Sturmian bounds for H₄³⁺ as an evenly spaced chain

Nuclei 1–4, each of charge 1, are fixed on the z axis at 0, 3, 6 and 9. An electron in ℝ³, at distances r₁, …, r₄ from them, has H = −½Δ − 1/r₁ − 1/r₂ − 1/r₃ − 1/r₄ in atomic units. We enclose its ground energy E.

Bounds are rounded outwards (lower ones down, upper ones up), and the ratios Mv/v up for E's lower bound and down for its upper one. Gaps and percentages of −E come from the printed bounds.

The point group D∞h makes the sites within {1,4} and {2,3} equivalent. The table gives the distances Rᵢⱼ, the potential of the other charges Zⱼ, and ⟨H⟩ (rounded up) in each nucleus's own 1s orbital. Distances, overlaps and matrices are shown rounded, but used unrounded.
site | to 1 | to 2 | to 3 | to 4 | Σ Zⱼ/Rᵢⱼ | 1s energy
1 | 0 | 3 | 6 | 9 | 0.611 | −1.10
2 | 3 | 0 | 3 | 6 | 0.833 | −1.32
Site 2 gives E ≤ −1.32, and merging all 4 units of charge gives E ≥ −8.

In the inner product of −½Δ + k²/2, k/rᵢ = Σₙ Pᵢₙ/n, where Pᵢₙ projects on the n² Sturmians of shell n about site i (hydrogen orbitals, all with exponent k). So H ≥ −k²/2 exactly when K = Σ ZᵢPᵢₙ/n is at most k (Birman–Schwinger). Past shell N, replacing 1/n by 1/(N+1) raises K and gives a lower bound on E, while replacing it by 0 gives an upper bound. As Σₙ Pᵢₙ = 1, either leaves a finite matrix.

For N = 1, K ≤ 2 + ½Σ ZᵢPᵢ₁, and that sum's nonzero eigenvalues are those of Mᵢⱼ = S(Rᵢⱼ)Zⱼ, with the overlap S(R) = (1+kR)e^(−kR). For a positive v, the top one lies between the least and greatest (Mv)ᵢ/vᵢ (Collatz–Wielandt). At k = 2.55, S(3) = 0.0041 and the rest are under 0.0005. With v = 1 the greatest ratio is 1.009. So K ≤ 2 + 1.009/2 ≤ 2.55, and E ≥ −3.25125.
For the upper bound, K ≥ Σ ZᵢPᵢ₁. At k = 1.2, S(3) = 0.126, S(6) = 0.0061 and the rest are under 0.0005. Here are M, with its columns summed over equivalent sites, and a v:
M | 1,4 | 2,3 | v | Mv/v
1 | 1.000 | 0.132 | 3 | 1.219
2 | 0.132 | 1.126 | 5 | 1.204
So K reaches 1.204 ≥ 1.2, and E ≤ −0.72.

For N = 2, K ≤ 4/3 + Σ Zᵢ(2Pᵢ₁/3 + Pᵢ₂/6). The ground state is positive, hence symmetric, which leaves 6 functions: the 1s, the 2s and the 2p that points away from the centroid, each summed over equivalent sites and divided by the root of their number. With w = kR, overlaps along a bond are e^(−w) times −2w²/3 (1s, 2s), 1+w−2w²/3+w³/3 (2s, 2s), 2w(1+w)/3 (1s, facing 2p), w(1+w−w²)/3 (2s, facing 2p), 1+w−w³/3 (parallel 2pσ) and 1+w+w²/3 (2pπ). At k = 2.05, let G be the Gram matrix, and d be 2.05 − 4/3 divided by 2Zᵢ/3 or Zᵢ/6. Then G ≤ diag(d) proves K ≤ k.
G | 1s on 1,4 | 2s on 1,4 | 2p on 1,4 | 1s on 2,3 | 2s on 2,3 | 2p on 2,3 | d
1s on 1,4 | 1.000 | −2×10⁻⁶ | −2×10⁻⁶ | 0.015 | −0.054 | 0.062 | 1.075
2s on 1,4 | −2×10⁻⁶ | 1.000 | 2×10⁻⁵ | −0.054 | 0.129 | −0.132 | 4.3
2p on 1,4 | −2×10⁻⁶ | 2×10⁻⁵ | 1.000 | −0.063 | 0.137 | −0.147 | 4.3
1s on 2,3 | 0.015 | −0.054 | −0.063 | 1.015 | −0.054 | −0.063 | 1.075
2s on 2,3 | −0.054 | 0.129 | 0.137 | −0.054 | 1.127 | 0.134 | 4.3
2p on 2,3 | 0.062 | −0.132 | −0.147 | −0.063 | 0.134 | 1.150 | 4.3
diag(d) − G has the positive pivots 0.0750, 3.30, 3.30, 0.0545, 3.03 and 3.04, so E ≥ −2.10125.

More shells, with k tuned, give these bounds in interval arithmetic. Only functions invariant under D∞h are needed, as the ground state is positive.
N | functions | tail 4/(N+1) | lower | upper | gap/(−E) | time
1 | 2 | 2 | −3.14 | −0.72 | 173% | 40 ms
2 | 6 | 4/3 | −2.05 | −0.87 | 84% | 20 ms
3 | 12 | 1 | −1.66 | −1.06 | 43% | 10 ms
4 | 20 | 4/5 | −1.52 | −1.20 | 23% | 30 ms
6 | 42 | 4/7 | −1.433 | −1.334 | 7.1% | 20 ms
8 | 72 | 4/9 | −1.413 | −1.374 | 2.8% | 30 ms
12 | 156 | 4/13 | −1.404 | −1.391 | 0.93% | 60 ms
16 | 272 | 4/17 | −1.4011 | −1.3957 | 0.39% | 0.2 s
20 | 420 | 4/21 | −1.4002 | −1.3972 | 0.21% | 0.4 s
From N = 12 to 20 the gap falls like N^−2.9. The upper bound passes site 2's −1.32 by N = 6. An uncertified Ritz calculation in 208 Gaussians gives −1.3990.

A cut only misprices the weight beyond it. Here, uncertified, are the N = 20 trial state's weights ⟨Pᵢₙ⟩ in percent, the Gaussians' ⟨1/rᵢ⟩ = −∂E/∂Zᵢ, and the same derivative of the N = 2 lower bound.
site | n=1 | 2 | 3 | 4 | 5 | 6 | n>6 | ⟨1/rᵢ⟩ | at N=2
1 | 2.5 | 4.9 | 13.1 | 20.7 | 18.2 | 12.2 | 28.4 | 0.262 | 0.800
2 | 41.0 | 17.8 | 15.6 | 12.7 | 6.5 | 1.8 | 4.6 | 0.678 | 1.13
So ⟨−½Δ⟩ ≈ −1.399 + 2×0.262 + 2×0.678 ≈ 0.48. Cutting only some sites from 20 shells to 2 drops the lower bound from −1.401 to −1.794 for {1,4} (28% of −E) and −1.551 for {2,3} (11%).

Changing the charge of {1,4}, at N = 20:
charge | E
0.25 | [−1.0306, −1.0291]
0.5 | [−1.1512, −1.1491]
0.75 | [−1.2735, −1.2710]
1 | [−1.4002, −1.3972]
1.25 | [−1.5472, −1.5412]
1.5 | [−1.830, −1.799]
E is concave in it, with slope −2⟨1/r₁⟩. So the chords from 1 to 0.75 and 1.25 prove 0.24 ≤ ⟨1/r₁⟩ ≤ 0.300.